Squares of differential operators for a quartic dispersion

(a) On the line, with p = −i d/dx, let H = p⁴ + (1/2)px²p + p² + 3x⁴ + 2x². Enclose E₀, the infimum of ⟨H⟩.
(b) As in (a), with H = p⁴ + (1/2)px²p + 3p² + 3x⁴ + 2x².
(c) As in (a), with H = p⁴ + (1/2)px²p + 6p² + 3x⁴ + 2x².

Bounds are rounded outwards (lower ones down, upper ones up). Gaps and percentages come from the rounded numbers as printed.

(a) H is real, so take ψ real. Products are reduced by parts: ∫fψψ′ = −½∫f′ψ², ∫fψ′ψ″ = −½∫f′ψ′² and ∫fψψ″ = ∫(½f″ψ² − fψ′²).

The squares
  ‖ψ″ − (1/4)x²ψ + (3/4)ψ‖² = ⟨p⁴ + (1/2)px²p − (3/2)p² + (1/16)x⁴ − (3/8)x² + 1/16⟩
  (47/16)‖x²ψ − (21/47)ψ‖² = ⟨(47/16)x⁴ − (21/8)x² + 441/752⟩
  (5/2)‖ψ′ + (7/5)xψ‖² = ⟨(5/2)p² + (49/10)x² − 7/2⟩
  (1/10)‖xψ‖² = ⟨(1/10)x²⟩
add up to ⟨H − 134/47⟩, so E₀ ≥ 134/47 > 2.851.

Mixing xψ′ into the squares does better:
  ‖ψ″ + (17/10)x²ψ + (39/20)xψ′ + (21/20)ψ‖² = ⟨p⁴ + (161/400)px²p − (81/20)p² + (289/100)x⁴ − (51/8)x² + 491/200⟩
  (11/100)‖x²ψ + (17/22)xψ′ − (17/22)ψ‖² = ⟨(289/4400)px²p + (11/100)x⁴ − (17/40)x² + 289/2200⟩
  (7/220)‖xψ′ + (4/7)ψ‖² = ⟨(7/220)px²p − 3/385⟩
  (101/20)‖ψ′ + (133/101)xψ‖² = ⟨(101/20)p² + (17689/2020)x² − 133/20⟩
  (87/2020)‖xψ‖² = ⟨(87/2020)x²⟩
These add up to ⟨H − 57/14⟩, so E₀ ≥ 57/14 > 4.071.

The state e^(−2x²/3) has ⟨p⁴⟩ = 4/3, ⟨px²p⟩ = 3/4, ⟨p²⟩ = 2/3, ⟨x⁴⟩ = 27/64 and ⟨x²⟩ = 3/8, so E₀ ≤ 4/3 + 3/8 + 2/3 + 81/64 + 3/4 = 281/64 < 4.391.

The state (1 + x²/2)e^(−x²) has ⟨p⁴⟩ = 105/83, ⟨px²p⟩ = 273/332, ⟨p²⟩ = 55/83, ⟨x⁴⟩ = 537/1328 and ⟨x²⟩ = 127/332, so E₀ ≤ 105/83 + 273/664 + 55/83 + 1611/1328 + 127/166 = 5733/1328 < 4.318.

So 4.071 ≤ E₀ ≤ 4.318, a gap of 6.1% of the height above the least value of H's Weyl symbol (4.03). Numerically (uncertified) E₀ ≈ 4.2789. On the same scale the lower bounds 2.851 and 4.071 miss it by 35% and 5.2%, and the upper bounds 4.391 and 4.318 by 2.8% and 0.97%.

(b) The squares
  ‖ψ″ − (1/4)x²ψ + ψ‖² = ⟨p⁴ + (1/2)px²p − 2p² + (1/16)x⁴ − (1/2)x² + 1/2⟩
  (47/16)‖x²ψ − (20/47)ψ‖² = ⟨(47/16)x⁴ − (5/2)x² + 25/47⟩
  5‖ψ′ + xψ‖² = ⟨5p² + 5x² − 5⟩
add up to ⟨H − 373/94⟩, so E₀ ≥ 373/94 > 3.968.

Mixing xψ′ into the squares does better:
  ‖ψ″ + (17/10)x²ψ + (39/20)xψ′ + (9/10)ψ‖² = ⟨p⁴ + (161/400)px²p − (15/4)p² + (289/100)x⁴ − (1377/200)x² + 491/200⟩
  (11/100)‖x²ψ + (17/22)xψ′ − (8/11)ψ‖² = ⟨(289/4400)px²p + (11/100)x⁴ − (83/200)x² + 3/25⟩
  (7/220)‖xψ′ + (3/14)ψ‖² = ⟨(7/220)px²p − 3/560⟩
  (27/4)‖ψ′ + (158/135)xψ‖² = ⟨(27/4)p² + (6241/675)x² − 79/10⟩
  (73/1350)‖xψ‖² = ⟨(73/1350)x²⟩
These add up to ⟨H − 597/112⟩, so E₀ ≥ 597/112 > 5.330.

The state e^(−2x²/3) has ⟨p⁴⟩ = 4/3, ⟨px²p⟩ = 3/4, ⟨p²⟩ = 2/3, ⟨x⁴⟩ = 27/64 and ⟨x²⟩ = 3/8, so E₀ ≤ 4/3 + 3/8 + 2 + 81/64 + 3/4 = 1099/192 < 5.724.

The state (1 + x²/3)e^(−5x²/6) has ⟨p⁴⟩ = 1475/1476, ⟨px²p⟩ = 131/164, ⟨p²⟩ = 145/246, ⟨x⁴⟩ = 423/820 and ⟨x²⟩ = 35/82, so E₀ ≤ 1475/1476 + 131/328 + 145/82 + 1269/820 + 35/41 = 82187/14760 < 5.569.

So 5.330 ≤ E₀ ≤ 5.569, a gap of 4.5% of the height above the least value of H's Weyl symbol (5.29). Numerically (uncertified) E₀ ≈ 5.5443. On the same scale the lower bounds 3.968 and 5.330 miss it by 30% and 4.1%, and the upper bounds 5.724 and 5.569 by 3.4% and 0.47%.

(c) The squares
  ‖ψ″ − (1/4)x²ψ + (3/4)ψ‖² = ⟨p⁴ + (1/2)px²p − (3/2)p² + (1/16)x⁴ − (3/8)x² + 1/16⟩
  (47/16)‖x²ψ − (25/47)ψ‖² = ⟨(47/16)x⁴ − (25/8)x² + 625/752⟩
  (15/2)‖ψ′ + (5/6)xψ‖² = ⟨(15/2)p² + (125/24)x² − 25/4⟩
  (7/24)‖xψ‖² = ⟨(7/24)x²⟩
add up to ⟨H − 1007/188⟩, so E₀ ≥ 1007/188 > 5.356.

Mixing xψ′ into the squares does better:
  ‖ψ″ + (69/40)x²ψ + (79/40)xψ′ + (7/10)ψ‖² = ⟨p⁴ + (721/1600)px²p − (27/8)p² + (4761/1600)x⁴ − (12489/1600)x² + 1023/400⟩
  (39/1600)‖x²ψ + (29/39)xψ′ − (92/39)ψ‖² = ⟨(841/62400)px²p + (39/1600)x⁴ − (271/1600)x² + 2783/15600⟩
  (7/195)‖xψ′ + (2/7)ψ‖² = ⟨(7/195)px²p − 2/273⟩
  (75/8)‖ψ′ + (386/375)xψ‖² = ⟨(75/8)p² + (37249/3750)x² − 193/20⟩
  (629/15000)‖xψ‖² = ⟨(629/15000)x²⟩
These add up to ⟨H − 969/140⟩, so E₀ ≥ 969/140 > 6.921.

The state e^(−x²/2) has ⟨p⁴⟩ = 3/4, ⟨px²p⟩ = 3/4, ⟨p²⟩ = 1/2, ⟨x⁴⟩ = 3/4 and ⟨x²⟩ = 1/2, so E₀ ≤ 3/4 + 3/8 + 3 + 9/4 + 1 = 59/8 = 7.375.

The state (1 + x²/4)e^(−3x²/4) has ⟨p⁴⟩ = 273/304, ⟨px²p⟩ = 179/228, ⟨p²⟩ = 127/228, ⟨x⁴⟩ = 299/513 and ⟨x²⟩ = 77/171, so E₀ ≤ 273/304 + 179/456 + 127/38 + 299/171 + 154/171 = 6641/912 < 7.282.

So 6.921 ≤ E₀ ≤ 7.282, a gap of 5.2% of the height above the least value of H's Weyl symbol (6.98). Numerically (uncertified) E₀ ≈ 7.2320. On the same scale the lower bounds 5.356 and 6.921 miss it by 27% and 4.5%, and the upper bounds 7.375 and 7.282 by 2.0% and 0.72%.